Ground state of 18 particles with the Yukawa repulsion exp(−2r)/r on a cone

18 identical classical particles lie on the cone z = 0.5ρ, ρ ≤ 1 (ρ is the distance from the z axis). Each of the 153 pairs adds v = exp(−2r)/r, with r the straight-line distance. Enclose the lowest energy E₀ over all configurations.

Bounds, including the cost of any other n, are rounded outwards (lower ones down, upper ones up). Gaps come from the printed bounds, and shares of the gap are rounded so that they add up.

The tangent in r² at r = 1.46 gives v ≥ 0.10934 − 0.033968r² (rounded outwards). All points lie in a ball of squared radius 1, so Σ_pairs r² ≤ 324, and E₀ ≥ 5.7. A regular 18-gon at ρ = 1 has the distances 0.347, 0.684, 1, 1.286, 1.532, 1.732, 1.879, 1.97, 2. Unrounded, they give v = 1.438, 0.3722, 0.1353, 0.05947, 0.03048, 0.01807, 0.01240, 0.009882, 0.009158, so E₀ ≤ 37.45.

The best of 600 numerical descents (point group Cs), with its particles grouped by place on the meridian, and with distances and energies from the unrounded positions:
particles | ρ | z | azimuths φ (°) | nearest r | Σv within
1 | 0 | 0 | – | 0.563 | 0
4 | 0.504 | 0.252 | 66 155 245 336 | 0.56 | 1.610
13 | 1 | 0.5 | 0 27 55 83 110 138 166 194 221 249 277 304 332 | 0.47 to 0.48 | 13.889
Pairs between rows add 2.296 (1 with 2), 1.243 (1 with 3), 9.232 (2 with 3). The total, verified and rounded up, gives E₀ ≤ 28.270.

Let K(x, x′) = Σ_m K_m(s, s′) cos m(φ − φ′), s being the place on the meridian. If each K_m is a positive semidefinite form in a few functions of s, then Σ_ij K, with i = j included, is a sum of squares. Subtracting it and sharing the one-body terms among the pairs gives E₀ ≥ 153 min [v − 2K(x, x′) + W(x) + W(x′)] with W = −K(x, x)/17. With functions adapted to the trial configuration above, a semidefinite program picks K at sampled positions, and the minimum is then bounded rigorously on small cells that cover all positions. Its dual, the relaxed optimum, is a pair distribution that no configuration need have. The table gives its (uncertified) particle count and mean z in zones cut midway between the rows above. Gaps are relative to 18a|v′(a)| = 28.7, with a = 0.474 the median nearest distance.
functions for m = 0, 1, … | relaxed optimum | lower bound | gap | seconds
3 2 1 1 | 1.05 at ≈0, 0.04 at 0.25, 16.91 at 0.5 | 16.9 | 40% | 4.3
4 3 2 2 1 1 | 0.23 at 0.03, 2.14 at 0.16, 15.63 at 0.5 | 24.09 | 15% | 5.1
6 4 3 3 2 2 2 1 1 1 | 0.95 at ≈0, 3.67 at 0.25, 13.38 at 0.5 | 28.039 | 0.80% | 5.3
8 6 5 5 4 4 3 3 2 2 2 1 1 1 | 1 at ≈0, 4 at 0.25, 13 at 0.5 | 28.251 | 0.066% | 6.3
10 8 8 7 6 6 5 5 5 4 4 3 3 2 2 2 1 1 1 1 | 1 at ≈0, 4 at 0.25, 13 at 0.5 | 28.254 | 0.056% | 10

A harmonic costs nothing on a thin ring where its own sum vanishes. On the trial's largest row, the unrounded angles give Σ_ij cos m(φ − φ′) = 5×10⁻⁵, 2×10⁻⁸, 2×10⁻⁶, 0.03, 0.0006, 4×10⁻⁷, 1×10⁻⁷, 0.001, 0.17, 6×10⁻⁵, 3×10⁻⁷, 0.01, 168.26, 0.01 for m = 1 to 14. Of the best kernel's gap of 0.016 (with shares from unrounded values), 37% is the trial's Σ_ij K, led by m = 4 (22%) and m = 9 (12%). Passing from sampled positions to whole cells loses 50%, and the rest is pairs above the minimum.

The number n of particles with z < 0.125 is 1 in the trial and 1 in the best kernel's relaxed optimum. Once n is fixed, pairs with two, one or no particles there can have separate minima. For n = 1 a new kernel gives 17 × 0.202406 + 136 × 0.182455 ≥ 28.254. One more kernel is made for n = 0 and one for n = 2 to 18 together (29 s in all), and each n takes the best bound from any kernel, the earlier ones included:
n | E, at least
0 | 28.509
1 | 28.254
2 | 28.787
3 | 29.318
4 to 18 | 29.813
Every ground state thus has n = 1, and any other n costs at least 0.23 more. In all, 28.254 ≤ E₀ ≤ 28.270, a gap of 0.056% against the tangent's 79%.